Lattice gas on a chain with the infinite-range repulsion 64(1/2)ʳ, altered at short range

Each site of an infinite chain holds at most one classical particle, and every pair at distance r costs V(r) = 64(1/2)ʳ, except that V(2) = 4. Bound the least energy per site, E₀, over all configurations of density θ = 3/11, 4/9, 5/11 or 1/2.

Bounds, including those on the terms of a sum, are rounded outwards (lower ones down, upper ones up). Gaps come from the printed bounds.

Number the particles along the chain. The distance from one to its k-th successor is an integer with mean k/θ. If a potential U is convex, Jensen's inequality says that it costs least when that distance takes only the two nearest integers. Summing over k gives Hubbard's lower bound.

Here V = 32, 4, 8, 4, 2, 1, … is not convex, as its second difference is −8 at r = 3. The greatest convex U below V differs from it in U(3) = 13/4, U(4) = 5/2 and U(5) = 7/4.

Another bound treats distances below R exactly, by a linear program over the frequencies of R-site windows. The positive tail can be dropped, or kept as a convex potential by extending it linearly inwards. For R = 3 the extension is 16 and 12 at r = 1 and 2, which leaves 16 and −8 for the windows. Hubbard's bound on the convex part is then added to theirs.

At θ = 3/11, k = 1 to 3 cost at least (U(3) + 2U(4))/3 = 2.75, (2U(7) + U(8))/3 ≥ 0.41666 and U(11) = 0.03125 per particle. Each further 3 in k adds 11 to the distances, and all those terms add at least 0.00282. The sum, times θ, gives E₀ ≥ 0.87292. The most even pattern, 10010001000 repeated, has E ≤ 1.57748. Domains that repeat 101000010100000 on 15/22 and 1010000 on 7/22 of the chain do better, with E ≤ 0.90281. So Hubbard's bound leaves a gap of 3.3% of that energy. The table gives the lower bounds from windows, with their gaps.

R | tail dropped | tail kept
3 | 0 (100%) | −0.60435 (167%)
6 | 0.72727 (19%) | 0.89565 (0.79%)
8 | 0.86363 (4.3%) | 0.89565 (0.79%)
10 | 0.89772 (0.56%) | 0.89849 (0.48%)

So 0.89849 ≤ E₀ ≤ 0.90281.

At θ = 4/9, k = 1 to 4 cost at least (3U(2) + U(3))/4 = 3.8125, (U(4) + U(5))/2 = 2.125, (U(6) + 3U(7))/4 = 0.625 and U(9) = 0.125 per particle. Each further 4 in k adds 9 to the distances, and all those terms add at least 0.0347. The sum, times θ, gives E₀ ≥ 2.9876. The most even pattern, 101010100 repeated, has E ≤ 3.9044. Repeating 101010101010101000 does better, with E ≤ 3.6297. So Hubbard's bound leaves a gap of 18%.

R | tail dropped | tail kept
3 | 1.3333 (63%) | 3.0154 (17%)
6 | 3.1111 (14%) | 3.5709 (1.6%)
8 | 3.5000 (3.6%) | 3.6126 (0.47%)
10 | 3.5972 (0.90%) | 3.6265 (0.088%)

So 3.6265 ≤ E₀ ≤ 3.6297.

At θ = 5/11, k = 1 to 5 cost at least (4U(2) + U(3))/5 = 3.85, (3U(4) + 2U(5))/5 = 2.2, (2U(6) + 3U(7))/5 = 0.7, (U(8) + 4U(9))/5 = 0.15 and U(11) ≥ 0.0312 per particle. Each further 5 in k adds 11 to the distances, and all those terms add at least 0.0090. The sum, times θ, gives E₀ ≥ 3.1546. The most even pattern, 10101010100 repeated, has E ≤ 4.0411. Domains that repeat 101010101010101000 on 9/11 and 10 on 2/11 of the chain do better, with E ≤ 3.8182. So Hubbard's bound leaves a gap of 17%.

R | tail dropped | tail kept
3 | 1.4545 (62%) | 3.3137 (13%)
6 | 3.2727 (14%) | 3.7683 (1.3%)
8 | 3.6818 (3.6%) | 3.8023 (0.42%)
10 | 3.7840 (0.90%) | 3.8137 (0.12%)

So 3.8137 ≤ E₀ ≤ 3.8182.

At θ = 1/2, k = 1 costs at least U(2) = 4 per particle. Each further step in k adds 2 to the distances, and all those terms add at least 3.8333. The sum, times θ, gives E₀ ≥ 3.9166. The most even pattern, 10 repeated, has E ≤ 4.6667. No period of up to 18 sites does better. So Hubbard's bound leaves a gap of 16%.

R | tail dropped | tail kept
3 | 2.0000 (57%) | 4.6666 (0.0021%)
6 | 4.0000 (14%) | 4.6666 (0.0021%)
8 | 4.5000 (3.6%) | 4.6666 (0.0021%)
10 | 4.6250 (0.89%) | 4.6666 (0.0021%)

So 4.6666 ≤ E₀ ≤ 4.6667, which meet to within rounding.

The linear programs took 0.5 s.